Quantum Max Cut on a bipartite graph with 6 vertices and 7 edges, with weights

On 6 qubits, hᵢⱼ = (1 − SWAPᵢⱼ)/2 projects on a singlet. Bound the top eigenvalue λ of Σ w hᵢⱼ over the 7 edges:
w = 3 on 3–4, 3–6, 4–5, 5–6
w = 2 on 1–2, 2–3, 2–5

Bounds are rounded outwards (lower ones down, upper ones up). Percentages come from the printed bounds, and the share of λ that the matching achieves is rounded down.

Any state's score bounds λ from below. A maximum cut, {1,3,5} | {2,4,6}, takes every edge, and scores 18/2 as a product state. Singlets on the matching 1–2, 3–6, 4–5 leave 1/4 on the other edges, and score 8 + 10/4 = 10.5.

From above, a star of d edges has Σh ≤ (d+1)/2, so the positive parts of 2⟨h⟩ − 1 form a fractional matching. Its dual, yᵢ + yⱼ ≥ w with y = 3 on {4,6} and 2 on {2} (0 elsewhere), gives λ ≤ (18 + 8)/2 = 13.

Squares of Hermitian operators are nonnegative, and expand by h² = h and {hᵢⱼ, hᵢₖ} = (hᵢⱼ + hᵢₖ − hⱼₖ)/2. Images are under the 4 symmetries generated by (4 6) and (3 5).
  (4 − 3h₁₂ − (h₂₃ + h₂₅))² = 16 − 12h₁₂ − 5(h₂₃ + h₂₅) − 1.5(h₁₃ + h₁₅) − 0.5h₃₅, weight 4
  (5 − h₂₃ − 3(h₃₄ + h₃₆))² = 25 − 6h₂₃ − 15(h₃₄ + h₃₆) − 1.5(h₂₄ + h₂₆) − 4.5h₄₆, weight 5, 2 images
The weighted sum is ≥ 0, with constant 4×16 + 2×5×25 = 314. Dropping non-edges, each coefficient of −h should reach 25w:
  1–2: 4×12 = 48, short by 2
  2–3, 2–5: 4×5 + 5×6 = 50
  3–4, 3–6, 4–5, 5–6: 5×15 = 75
Since h ≤ 1, λ ≤ (314 + 2)/25 = 12.64.

Diagonalization certifies 12.44948 ≤ λ ≤ 12.44949. Measured from the lower end, the stars are 4.4% off and these squares 1.5%. At level k of a hierarchy, a semidefinite program finds the best sum of squares of degree-k polynomials in Paulis or swaps:
  Pauli level 1 (8 moments): λ ≤ 18.0001, 45% off
  swap level 1 (25 moments): λ ≤ 12.44950, <0.001% off
  Pauli level 2 (25 moments): λ ≤ 12.44949, <0.001% off
  swap level 2 (31 moments, 0.1 s): λ ≤ 12.44950, <0.001% off

Total spin 3 scores 0. For each lower total spin S, the top eigenvalue, and its bound from swap level 1 with ⟨hS²⟩ = S(S+1)⟨h⟩ imposed:
  S = 2, irrep [5,1], dimension 6 − 1 = 5: x/2 ≈ 6.868, where x³ − 22x² + 124x − 144 = 0; bound 6.868
  S = 1, irrep [4,2], dimension 15 − 6 = 9: x/2 ≈ 10.988, where x⁴ − 58x³ + 1180x² − 9648x + 24480 = 0; bound 11.009
  S = 0, irrep [3,3], dimension 20 − 15 = 5: x/2 ≈ 12.449, where x² − 40x + 376 = 0; bound 12.450
Only S = 0 has a bound reaching λ.

By the printed squares alone, the matching achieves 10.5/12.64 ≥ 83.0% of λ.